The Neumann gap of a polyomino of 17 squares

· · A B · ·
· C D E · ·
· · F G H ·
· I J K L M
N O P Q · ·

With ∂ψ/∂n = 0 on the boundary of these 17 unit squares, the continuum −∇² has λ₁ = 0. Bound λ₂. Does the Payne–Weinberger bound for convex regions survive?

Bounds are rounded outwards (lower ones down, upper ones up). Widths come from the printed bounds.

Let m be the mean of ψ on a square. Over adjacent pairs, Σ(m − m′)² ≤ ∫|∇ψ|², and the variance within the squares is at most ∫|∇ψ|²/π². Adding the variances between and within them gives 1/λ₂ ≤ 1/a + 1/π², where a is the gap of the squares' graph Laplacian.

Dropping BE, EG, JK, KL, OP and PQ leaves a tree. Join every pair of squares by its path. By Cauchy–Schwarz, 17/a is at most the largest total length of the paths through one link.

link | smaller side | sizes | each side's summed distances to it | total length
FG | GHKLMQ | 6, 11 | 9, 22 | 6×11 + 11×9 + 6×22 = 297
FJ | IJNOP | 5, 12 | 7, 25 | 5×12 + 12×7 + 5×25 = 269
DF | ABCDE | 5, 12 | 5, 27 | 5×12 + 12×5 + 5×27 = 255
IJ | INO | 3, 14 | 3, 38 | 3×14 + 14×3 + 3×38 = 198
GH | HLM | 3, 14 | 3, 36 | 3×14 + 14×3 + 3×36 = 192
IO | NO | 2, 15 | 1, 52 | 2×15 + 15×1 + 2×52 = 149
HL | LM | 2, 15 | 1, 50 | 2×15 + 15×1 + 2×50 = 145
AD | AB | 2, 15 | 1, 41 | 2×15 + 15×1 + 2×41 = 127
GK | KQ | 2, 15 | 1, 39 | 2×15 + 15×1 + 2×39 = 123
NO | N | 1, 16 | 0, 67 | 16 + 67 = 83
LM | M | 1, 16 | 0, 65 | 16 + 65 = 81
AB | B | 1, 16 | 0, 56 | 16 + 56 = 72
KQ | Q | 1, 16 | 0, 54 | 16 + 54 = 70
CD | C | 1, 16 | 0, 43 | 16 + 43 = 59
DE | E | 1, 16 | 0, 43 | 16 + 43 = 59
JP | P | 1, 16 | 0, 43 | 16 + 43 = 59

So a ≥ 17/297 and λ₂ ≥ 0.0569. The full Laplacian has the diagonal (2, 2, 1, 4, 3, 3, 4, 2, 2, 4, 4, 3, 1, 1, 3, 3, 2). With 0.234 taken off it, the pivots are 1.77, 1.20, 0.766, 1.63, 0.601, 0.789, −5.86, 1.94, 1.77, 3.50, 3.85, 2.03, 0.273, 0.766, 0.800, 0.771, 0.029. Only G's is negative, so a > 0.234 and λ₂ ≥ 0.228. From above, try a bilinear ψ with these corner values:

  ·   · −18 −18 −18   ·   ·
  · −15 −16 −15 −15   ·   ·
  · −16 −11  −8  −6  −2   ·
  ·  14   6   1   0  −1   0
 22  17  13   8   4   0   0
 22  20  15  10   9   ·   ·

Summed from A to Q, ∫|∇ψ|² = (40 + 54 + 84 + 244 + 394 + 1084 + 348 + 112 + 382 + 444 + 228 + 84 + 4 + 96 + 160 + 174 + 120)/6 = 2026/3, ∫ψ² = (10120 + 9828 + 7602 + 5746 + 4552 + 850 + 552 + 232 + 5812 + 1986 + 492 + 60 + 4 + 14808 + 9586 + 4848 + 2220)/36 = 39649/18 and ∫ψ = −3/4. Without its mean, ψ gives λ₂ ≤ 0.307. On triangles of diameter h, Crouzeix–Raviart elements with Liu's correction, and conforming linear ones, give these lower and upper bounds:

h | edges | lower | upper | width/upper | time
1 | 114 | 0.250 | 0.309 | 19% | 7 ms
1/2 | 432 | 0.265 | 0.288 | 8.0% | 10 ms
1/4 | 1680 | 0.2720 | 0.2806 | 3.1% | 30 ms
1/8 | 6624 | 0.2745 | 0.2779 | 1.2% | 0.2 s (also bounding λ₃ to λ₆)

The farthest corners are 4 apart across and 5 in height. For a convex region, Payne and Weinberger would give λ₂ ≥ π²/41 ≥ 0.240. Here it happens to hold, since λ₂ ≥ 0.2745.